Weighted cluster bounds for the two-orbital Kanamori model on the chain at n = 1

Spin-½ electrons move on an infinite one-dimensional lattice. Each site i also has a second orbital, labelled i′. The bonds are j–(j+1). Each site has two bonds.

  H = Σ_bonds [−t T_ij − t′ T_i′j′] + Σ_sites [U d_i + U₂ d_i′ + ε′ n_i′ + U′ n_i n_i′ − J_H(2 S_i·S_i′ + (1/2) n_i n_i′ − P_ii′)],

with T_ij = Σ_σ (c†_iσ c_jσ + h.c.), n_i = n_i↑ + n_i↓, d_i = n_i↑ n_i↓, S_i the spin at i and P_ij = c†_i↑ c†_i↓ c_j↓ c_j↑ + h.c. Here t = 1, t′ = 0.2, U = 4, U₂ = 4, ε′ = 2, U′ = 2 and J_H = 1. There is n = 1 electron per site, and e is the ground-state energy per site. How well do clusters of 2 to 4 sites bound e from below?

Bounds are rounded outwards (lower ones down, upper ones up), and levels are rounded down unless marked “about”. Unless stated otherwise, gaps and percentages come from the printed numbers.

Single bonds. Sharing each site's terms equally among its bonds writes H as a sum of two-site operators h.
  1 per cell: h = −T_12 − 0.2 T_1′2′ + 2(d_1 + d_1′ + d_2 + d_2′) + 0.75(n_1 n_1′ + n_2 n_2′) − (S_1·S_1′ + S_2·S_2′) + 0.5(P_11′ + P_22′) + (n_1′ + n_2′). With N = 0 to 8 electrons the lowest levels are 0, −1, −1.2495, 0.2016, 1.9694, 5, 8.9186, 13.3 and 18.
A bond holds N = 2 on average, and that level lies on the levels' lower convex hull, so e ≥ −1.2495.

Upper bounds come from trial states. Uncorrelated sites, filled at random so as to minimize just the on-site terms, have energy 0. A Hartree–Fock state in a doubled cell (local spins up to 0.38 per orbital, hardly any net spin) gives e ≤ −0.4691. Matrix-product states of bond dimension 16, 40 and 100 give e ≤ −0.5830, −0.5850 and −0.5853. A gap is the distance from a lower bound to −0.5853, relative to the energy 0.5853 gained over the uncorrelated sites.

Anderson's clusters. Averaging a ground state over the lattice's symmetries keeps its energy and gives equivalent terms equal means. So if a cluster operator h has the same total coefficient, for each type of term, as one cell of H − μ Σ (n_i + n_i′), then e − μ = ⟨h⟩, which is at least the lowest level λ of h over all sectors of particle number and Sᶻ. Each bound has its own best μ, and a cluster's means refer to a mixture of the lowest states of h with the right density. The table gives the lower bound on e when each total is shared equally, and when the shares are optimized.
row | sites | bonds | largest sector | equal weights | optimized | gap | seconds
(a) | 0 1 2 | 2 | 400 | −0.8043 | −0.7338 | 25% | 0.6
(b) | 0 1 2 3 | 3 | 4900 | −0.7949 | −0.6945 | 19% | 9
Optimized, (a) with 3 sites beats every equal-weight row.

Number the sites as listed, from 1. Row (a) has bonds 12 23. In its certificate, at μ = 1.7, h is the sum over rows of the coefficient times the average of the operators.
operators | equal share | mean at equal shares (uncertified) | optimized coefficient, rounded
d_i, total 4:
  d_1, d_3 | 2/3 | 0.09 | 0.66
  d_2 | 1/3 | 0.14 | 3.34
d_i′, total 4:
  d_1′, d_3′ | 2/3 | 0.001 | 5.38
  d_2′ | 1/3 | 0.001 | −1.38
n_i n_i′, total 1.5:
  n_1 n_1′, n_3 n_3′ | 2/3 | 0.00001 | −0.28
  n_2 n_2′ | 1/3 | 0.00 | 1.78
S_i·S_i′, total −2:
  S_1·S_1′, S_3·S_3′ | 2/3 | 0.00 | −1.57
  S_2·S_2′ | 1/3 | 0.00 | −0.43
P_ii′, total 1:
  P_11′, P_33′ | 2/3 | −0.02 | 0.95
  P_22′ | 1/3 | −0.03 | 0.05
n_i′, total 0.3:
  n_1′, n_3′ | 2/3 | 0.002 | 0.58
  n_2′ | 1/3 | 0.003 | −0.28
n_i, total −1.7:
  n_1, n_3 | 2/3 | 1.00 | −0.12
  n_2 | 1/3 | 1.00 | −1.58
The terms that leave no choice add −(T_12 + T_23)/2 − 0.2(T_1′2′ + T_2′3′)/2.
With 0, 1, 2, … electrons the lowest levels are about 0.00, −1.86, −2.432, −2.434, −2.437, −2.411, −2.396, −2.28, −1.97, 0.37, 3.08, 5.79, 11.20. The proved minimum gives e ≥ −2.4370 + 1.7 = −0.7370. A separate certificate, not shown, has less rounded coefficients, and its own minimum over all particle numbers gives −0.7338. Equal weights let ⟨d_2⟩ exceed ⟨d_1⟩ by 0.05, and the optimum brings both to about 0.12.

Reweighting (a) gains 0.0705, or 32% of its gap at equal weights. By the unrounded bounds of separate runs, reweighting only d_i with d_i′ gives 14% of that gain, only P_ii′ gives under 1%, only n_i′ with n_i gives under 1%, only n_i n_i′ gives under 1% and only S_i·S_i′ gives under 1%. Reweighting all but d_i with d_i′ gives 2%, all but P_ii′ gives over 99%, all but n_i′ with n_i gives 14%, all but n_i n_i′ gives over 99% and all but S_i·S_i′ gives over 99%.

The gap 0.1485 of (a) splits among the terms of H by the difference of their uncertified means:
term | coefficient per site | mean in the bound | in the best trial state | part of the gap
T_ij | −1 | 1.1836 | 0.9860 | 0.198
d_i | 4 | 0.1160 | 0.1034 | −0.050
P_ii′ | 1 | −0.0261 | −0.0237 | 0.002
Five smaller terms, not listed, make up −0.001.

Result: −0.6945 ≤ e ≤ −0.5853, a gap of 19%. The lower bound comes from row (b), by a separate certificate that is not shown. The best mean-field energy found, −0.4691, is too high by 0.1162 to 0.2254.